A particle in a polyomino of 13 squares with one partition

· · · A ·
B C D E F
G H I J K
L M · · ·

A to M are unit squares. A wall of zero thickness stands between E and F. Bound the lowest eigenvalue λ of the continuum −∇² in the lettered region, with ψ = 0 on its walls. How is the kinetic energy shared between the directions?

Bounds, including the ranges in percent, are rounded outwards (lower ones down, upper ones up). Gaps and those ranges come from the printed bounds.

Enlarging the region lowers λ, so the enclosing 5×4 box gives λ ≥ π²(1/25 + 1/16) ≥ 1.011. Rounding it into a disc of the same area 13 also lowers it (Faber–Krahn), so λ ≥ 2.4048²π/13 ≥ 1.397. Along a wall-to-wall chord of length ℓ, the kinetic energy is at least π²/ℓ² per unit probability. Summed over the axis-parallel chords through a point, 1/ℓ² is 1/25 + 1/9 = 34/225 in G, H and J; 1/16 + 1/9 = 25/144 in B, C and E; 1/25 + 1/4 = 29/100 in I and K; 1/16 + 1/4 = 5/16 in D; 1/9 + 1/4 = 13/36 in L and M; 1/9 + 1 = 10/9 in A; and no less in F. So λ ≥ 34π²/225 ≥ 1.491.

The inscribed 4×2 rectangle BCDEGHIJ gives λ ≤ 5π²/16 ≤ 3.085. A better trial state mixes the normalized ground states of two rectangles, each extended by zero: u₁ on BCDEGHIJ (4×2, level 3.085) and u₂ on BCGHLM (2×3, level 3.565). Where they overlap, (∫uᵢuⱼ, ∫∇uᵢ·∇uⱼ) is (0.486, 0.834) for u₁u₂. These are rounded to the safe side, and ψ = 5u₁ + 3u₂ has ∫ψ² ≥ 48.58 and ∫|∇ψ|² ≤ 134.23, so λ ≤ 2.764.

Hersch's method gives each shared edge its own number p, and adds p∫ψ² over that edge to the energy on one side and −p∫ψ² on the other, which changes nothing in total. Each square then separates into intervals with these Robin coefficients at their ends (∞ at walls), and λ is at least the lowest square's level. The table gives each interval's two coefficients and its ground state, with rounded constants and coordinates measured within the square, and adds up the exact levels, each rounded down.

square | x ends: ground state | y ends: ground state | level ≥
A | (∞, ∞): sin(πx) | (−2.75, ∞): sinh(2.73(1−y)) | 9.869 − 7.435 = 2.434
B | (∞, −0.62): sin(1.03x) | (−0.51, ∞): sin(1.15(1−y)) | 1.057 + 1.333 = 2.390
C | (0.62, 0.19): cos(0.850x − 0.63) | (−0.37, ∞): sin(1.29(1−y)) | 0.722 + 1.668 = 2.390
D | (−0.19, 0.56): cos(0.484x + 0.37) | (−0.15, ∞): sin(1.47(1−y)) | 0.234 + 2.158 = 2.392
E | (−0.56, ∞): sin(1.10(1−x)) | (−0.12, 2.75): sin(1.08(1−y) + 0.38) | 1.209 + 1.176 = 2.385
F | (∞, ∞): sin(πx) | (−2.75, ∞): sinh(2.73(1−y)) | 9.869 − 7.435 = 2.434
G | (∞, −0.51): sin(1.15x) | (0.65, 0.51): cos(1.03y − 0.56) | 1.333 + 1.052 = 2.385
H | (0.51, 0.66): cos(1.03x − 0.46) | (1.29, 0.37): cos(1.15y − 0.84) | 1.060 + 1.327 = 2.387
I | (−0.66, 0.8): sinh(0.609(1−x) + 1.0) | (∞, 0.15): sin(1.66y) | −0.372 + 2.758 = 2.386
J | (−0.8, 1.95): sinh(0.546(1−x) + 0.29) | (∞, 0.12): sin(1.64y) | −0.298 + 2.701 = 2.403
K | (−1.95, ∞): sinh(1.86(1−x)) | (∞, 2.75): sin(2.42y) | −3.450 + 5.856 = 2.406
L | (∞, −0.47): sin(1.20x) | (∞, −0.65): sin(0.990y) | 1.431 + 0.979 = 2.410
M | (0.47, ∞): sin(1.82(1−x)) | (∞, −1.29): sinh(0.960y) | 3.323 − 0.923 = 2.400

Hence λ ≥ 2.385, set by E and G. Subdividing tightens this. Each row below uses the optimal p on its grid for the lower bound, and Rayleigh–Ritz with piecewise biquadratic functions for the upper one. Graded parts grow as 1:3:5:… from both ends.

parts per side | numbers p | functions | lower | upper | gap/upper | time
1 | 16 | 33 | 2.390 | 2.548 | 6.2% | 10 ms
2 equal | 84 | 169 | 2.449 | 2.527 | 3.1% | 20 ms
4 equal | 376 | 753 | 2.484 | 2.521 | 1.5% | 60 ms
8 equal | 1584 | 3169 | 2.502 | 2.518 | 0.64% | 0.2 s
8 graded | 1584 | 3169 | 2.5083 | 2.5166 | 0.33% | 0.2 s
16 graded | 6496 | 12993 | 2.5139 | 2.5163 | 0.095% | 0.8 s

The certificate's 2.385 closes 87% of the gap between the chords' 1.491 and the upper bound 2.5163.

Let T be the ground state's kinetic energy along the x axis. Multiplying that term by t is the same as dividing lengths along the axis by √t, and the new level is at most 2.5163 + (t − 1)T.

t | lower | upper | hence
0.25 | 1.5908 | 1.5921 | T ≤ 1.24
0.64 | 2.1442 | 2.1474 | T ≤ 1.04
0.81 | 2.3299 | 2.3336 | T ≤ 0.982
1.21 | 2.6925 | 2.6970 | T ≥ 0.839
1.44 | 2.8724 | 2.8772 | T ≥ 0.809
4 | 4.4702 | 4.4778 | T ≥ 0.651

With 2.5139 ≤ λ ≤ 2.5163, T is 33% to 40% of λ along x (the best trial state has 36.0%).